Two coupled potential curves

(a) A particle on the line with two internal states has H = −d²/dx² + [[V₁, C], [C, V₂]] (ħ²/2m = 1), with V₁ = x² + 2x, V₂ = 9x² − x and C = x/2. Enclose its lowest energy E₀.
(b) As in (a), with C = x.
(c) As in (a), with C = 3x.

Bounds are rounded outwards (lower ones down, upper ones up). Gaps and percentages come from the rounded numbers as printed.

(a) Each channel obeys −d²/dx² ≥ W′ − W² with a W of its own. So with Uᵢ = Vᵢ + Wᵢ′ − Wᵢ², H ≥ E if U₁ > E and (U₁ − E)(U₂ − E) ≥ C² everywhere.

Take W₁ = x + 1 and W₂ = x, and E = −1/20. Then
  U₁ − E = 1/20
  U₂ − E = 8x² − x + 21/20
  (U₁ − E)(U₂ − E) − C² = 3x²/20 − x/20 + 21/400 = (3/20)(x − 1/6)² + 29/600
so E₀ ≥ −1/20 = −0.05.

Upper bound. Put exp(−a(x − bᵢ)²/2) in channel i, with overlap exp(−a(b₁ − b₂)²/4). For a = 1, b₁ = −1 and b₂ = −1, the channels' energies are 1/2 + 1/2 − 1 = 0 and 1/2 + 9/2 + 10 = 15, and their coupling is −1/2. So E₀ ≤ 15/2 − √((15/2)² + 1/4) = 15/2 − √226/2 < −0.0166.

So −0.0500 ≤ E₀ ≤ −0.0166, a gap of 3.3% of the height above the lower adiabatic curve's minimum (1.00). Numerically (uncertified) E₀ ≈ −0.01863. On the same scale the lower bound misses it by 3.1%, and the upper by 0.20%.

(b) Take W₁ = x + 1 and W₂ = x/2, and E = −1/8. Then
  U₁ − E = 1/8
  U₂ − E = 35x²/4 − x + 5/8
  (U₁ − E)(U₂ − E) − C² = 3x²/32 − x/8 + 5/64 = (3/32)(x − 2/3)² + 7/192
so E₀ ≥ −1/8 = −0.125.

For a = 1, b₁ = −1 and b₂ = −1, the channels' energies are 1/2 + 1/2 − 1 = 0 and 1/2 + 9/2 + 10 = 15, and their coupling is −1. So E₀ ≤ 15/2 − √((15/2)² + 1) = 15/2 − √229/2 < −0.066.

So −0.125 ≤ E₀ ≤ −0.066, a gap of 5.8% of the height above the lower adiabatic curve's minimum (1.02). Numerically (uncertified) E₀ ≈ −0.0746. On the same scale the lower bound misses it by 4.9%, and the upper by 0.84%.

(c) Take W₁ = W₂ = 7x/8 + 7/8, and E = −1. Then
  U₁ − E = 15x²/64 + 15x/32 + 71/64 = (15/64)(x + 1)² + 7/8
  U₂ − E = 527x²/64 − 81x/32 + 71/64
  (U₁ − E)(U₂ − E) − C² = 7905x⁴/4096 + 3345x³/1024 − 1621x²/2048 − 2343x/1024 + 5041/4096 = (7905/4096)(x² + 446x/527 − 3/5)² + (45/896)(x − 49/15)² + 2713x²/29512
so E₀ ≥ −1.

For a = 5/4, b₁ = −5/4 and b₂ = −1, the channels' energies are 5/8 + 2/5 − 15/16 = 7/80 and 5/8 + 18/5 + 10 = 569/40, and their coupling is −27e^(−5/256)/8. So E₀ ≤ 229/32 − √((1131/160)² + 729e^(−5/128)/64) < −0.648.

So −1.000 ≤ E₀ ≤ −0.648, a gap of 32% of the height above the lower adiabatic curve's minimum (1.11). Numerically (uncertified) E₀ ≈ −0.6740. On the same scale the lower bound misses it by 29%, and the upper by 2.3%.